Checking a proposed bound for the Ising model in a tilted field on an open chain of four sites

Each site has a spin ½ with Pauli matrices X, Y, Z, and a string is a product of these. A bound on the lowest eigenvalue E₀ is claimed by adding the numbered lines. Is the proof sound, and is the claim true?
  (a) H = −3Z₁Z₂ − Z₂Z₃ − 3Z₃Z₄ − 5X₁ − X₂ − X₃ − 5X₄ − Z₁ − Z₂ − Z₃ − Z₄
    (1) −5X₁ − Z₁ − 3Z₁Z₂ ≥ −√35, as these anticommute
    (2) −X₂ − Z₂ ≥ −√2, as these anticommute
    (3) −X₃ − Z₃ ≥ −√2, as these anticommute
    (4) −Z₂Z₃ ≥ −1
    (5) −5X₄ − 3Z₃Z₄ ≥ −√34, as these anticommute
    (6) −Z₄ ≥ −1
    Claim: E₀ ≥ −2 − 2√2 − √34 − √35
  (b) H = Z₁Z₂ + 2Z₂Z₃ + Z₃Z₄ − X₁ − 2X₂ − 2X₃ − X₄ − 2Z₁ − Z₂ − Z₃ − 2Z₄
    (1) Z₁Z₂ − 2Z₁ − Z₂ ≥ −2, as the strings commute, and their product keeps the three terms from all being negative
    (2) Z₃Z₄ − Z₃ − 2Z₄ ≥ −2, as one term is frustrated
    (3) −X₁ ≥ −1
    (4) −2X₂ ≥ −2
    (5) −2X₃ + 2Z₂Z₃ ≥ −2√2, as these anticommute
    (6) −X₄ ≥ −1
    Claim: E₀ ≥ −8 − 2√2
  (c) H = −3Z₁Z₂ − 3Z₂Z₃ − 3Z₃Z₄ − 4X₁ − 4X₂ − 4X₃ − 4X₄ − 2Z₁ − 2Z₂ − 2Z₃ − 2Z₄
    (1) −4X₁ − 2Z₁ ≥ −2√5, as these anticommute
    (2) −4X₂ − 3Z₁Z₂ ≥ −5, as these anticommute
    (3) −2Z₂ ≥ −2
    (4) −4X₃ − 3Z₂Z₃ ≥ −5, as these anticommute
    (5) −2Z₃ ≥ −2
    (6) −4X₄ − 3Z₃Z₄ ≥ −5, as these anticommute
    (7) −2Z₄ ≥ −2
    Claim: E₀ ≥ −21 − 2√5

Proved bounds are rounded outwards (lower ones down, upper ones up). Percentages come from the rounded numbers as printed.

(a) Line by line:
(1) Z₁ and Z₁Z₂ commute, and leave the cross term 2(−Z₁)(−3Z₁Z₂) = 6Z₂. The square is 35 + 6Z₂, so the minimum is −√41, not −√35.
(2) (−X₂ − Z₂)² = 2, so the minimum is −√2.
(3) (−X₃ − Z₃)² = 2, so the minimum is −√2.
(4) (−Z₂Z₃)² = 1, so the minimum is −1.
(5) (−5X₄ − 3Z₃Z₄)² = 34, so the minimum is −√34.
(6) (−Z₄)² = 1, so the minimum is −1.
The left sides add up to H. With line (1) corrected, the argument proves only E₀ ≥ −√41 − √2 − √2 − 1 − √34 − 1 = −2 − 2√2 − √34 − √41 ≥ −17.0626, against the claimed −2 − 2√2 − √34 − √35 ≈ −16.5755.

For an upper bound, take these blocks side by side (unnormalized, with Z = 1 on ↑):
  6|↑↑⟩ + |↑↓⟩ + 3|↓↑⟩ + |↓↓⟩ on sites 1 and 2, with ⟨X₁⟩ = 38/47, ⟨Z₁⟩ = ⟨Z₁Z₂⟩ = 27/47, ⟨X₂⟩ = 18/47, ⟨Z₂⟩ = 43/47
  6|↑↑⟩ + 3|↑↓⟩ + |↓↑⟩ + |↓↓⟩ on sites 3 and 4, with ⟨X₃⟩ = 18/47, ⟨Z₃⟩ = 43/47, ⟨X₄⟩ = 38/47, ⟨Z₄⟩ = ⟨Z₃Z₄⟩ = 27/47
A term's mean is the product of its parts' means in the blocks. This gives ⟨H⟩ = −3·(27/47) − (43/47)·(43/47) − 3·(27/47) − 5·(38/47) − 18/47 − 18/47 − 5·(38/47) − 27/47 − 43/47 − 43/47 − 27/47 ≤ −16.1136. That does not contradict the claim.

On any set of mutually anticommuting strings P, Σ⟨P⟩² ≤ 1, because the operator Σ⟨P⟩P has the mean Σ⟨P⟩² and squares to that same number. These inequalities can be added with weights. The weighted sets
  3 × {X₁, Z₁}
  2 × {X₂, Z₂}
  8 × {Z₁Z₂, X₁}
  2 × {X₃, Z₃}
  1 × {Z₂Z₃, X₂}
  1 × {Z₂Z₃, X₃}
  3 × {X₄, Z₄}
  8 × {Z₃Z₄, X₄}
add up to 8⟨Z₁Z₂⟩² + 2⟨Z₂Z₃⟩² + 8⟨Z₃Z₄⟩² + 11⟨X₁⟩² + 3⟨X₂⟩² + 3⟨X₃⟩² + 11⟨X₄⟩² + 3⟨Z₁⟩² + 2⟨Z₂⟩² + 2⟨Z₃⟩² + 3⟨Z₄⟩² ≤ 28. By Cauchy–Schwarz, with each squared coupling divided by its coefficient in that sum,
  ⟨H⟩² ≤ 28·(9/8 + 1/2 + 9/8 + 25/11 + 1/3 + 1/3 + 25/11 + 1/3 + 1/2 + 1/2 + 1/3) = 8897/33,
so E₀ ≥ −16.4197. The claim is true, though its proof was not sound.

Hence −16.4197 ≤ E₀ ≤ −16.1136, a gap of 1.9% of the trial energy's depth below the spectrum's mean (at 0). Numerically (uncertified) E₀ ≈ −16.1320, so the lower bound has 94% of the slack.

(b) Line by line:
(1) (Z₁Z₂)(−Z₁) = −Z₂, so when the first two terms are negative the third is positive. The cheapest term to give up leaves −2.
(2) (Z₃Z₄)(−Z₃) = −Z₄, so when the first two terms are negative the third is positive. The cheapest term to give up leaves −2.
(3) (−X₁)² = 1, so the minimum is −1.
(4) (−2X₂)² = 4, so the minimum is −2.
(5) (−2X₃ + 2Z₂Z₃)² = 8, so the minimum is −2√2.
(6) (−X₄)² = 1, so the minimum is −1.
The left sides add up to H. So the proof is sound, and E₀ ≥ −8 − 2√2 ≥ −10.8285.

For an upper bound, take these blocks side by side:
  4|↑⟩ + |↓⟩ on site 1, with ⟨X₁⟩ = 8/17, ⟨Z₁⟩ = 15/17
  2|↑↑⟩ + 3|↑↓⟩ + 3|↓↑⟩ + 2|↓↓⟩ on sites 2 and 3, with ⟨X₂⟩ = ⟨X₃⟩ = 12/13, ⟨Z₂⟩ = ⟨Z₃⟩ = 0, ⟨Z₂Z₃⟩ = −5/13
  4|↑⟩ + |↓⟩ on site 4, with ⟨X₄⟩ = 8/17, ⟨Z₄⟩ = 15/17
This gives ⟨H⟩ = 2·(−5/13) − 8/17 − 2·(12/13) − 2·(12/13) − 8/17 − 2·(15/17) − 2·(15/17) = −1974/221 ≤ −8.9321.

Hence −10.8285 ≤ E₀ ≤ −8.9321, a gap of 21% of the trial energy's depth below the spectrum's mean (at 0). Numerically E₀ ≈ −9.0036, so the lower bound has 96% of the slack.

(c) Line by line:
(1) (−4X₁ − 2Z₁)² = 20, so the minimum is −2√5.
(2) (−4X₂ − 3Z₁Z₂)² = 25, so the minimum is −5.
(3) (−2Z₂)² = 4, so the minimum is −2.
(4) (−4X₃ − 3Z₂Z₃)² = 25, so the minimum is −5.
(5) (−2Z₃)² = 4, so the minimum is −2.
(6) (−4X₄ − 3Z₃Z₄)² = 25, so the minimum is −5.
(7) (−2Z₄)² = 4, so the minimum is −2.
The left sides add up to H. So the proof is sound, and E₀ ≥ −21 − 2√5 ≥ −25.4722.

For an upper bound, take these blocks side by side:
  7|↑↑⟩ + 2|↑↓⟩ + 3|↓↑⟩ + |↓↓⟩ on sites 1 and 2, with ⟨X₁⟩ = 46/63, ⟨Z₁⟩ = 43/63, ⟨X₂⟩ = 34/63, ⟨Z₂⟩ = 53/63, ⟨Z₁Z₂⟩ = 37/63
  7|↑↑⟩ + 3|↑↓⟩ + 2|↓↑⟩ + |↓↓⟩ on sites 3 and 4, with ⟨X₃⟩ = 34/63, ⟨Z₃⟩ = 53/63, ⟨X₄⟩ = 46/63, ⟨Z₄⟩ = 43/63, ⟨Z₃Z₄⟩ = 37/63
This gives ⟨H⟩ = −3·(37/63) − 3·(53/63)·(53/63) − 3·(37/63) − 4·(46/63) − 4·(34/63) − 4·(34/63) − 4·(46/63) − 2·(43/63) − 2·(53/63) − 2·(53/63) − 2·(43/63) ≤ −21.9009.

Hence −25.4722 ≤ E₀ ≤ −21.9009, a gap of 16% of the trial energy's depth below the spectrum's mean (at 0). Numerically E₀ ≈ −22.0475, so the lower bound has 96% of the slack.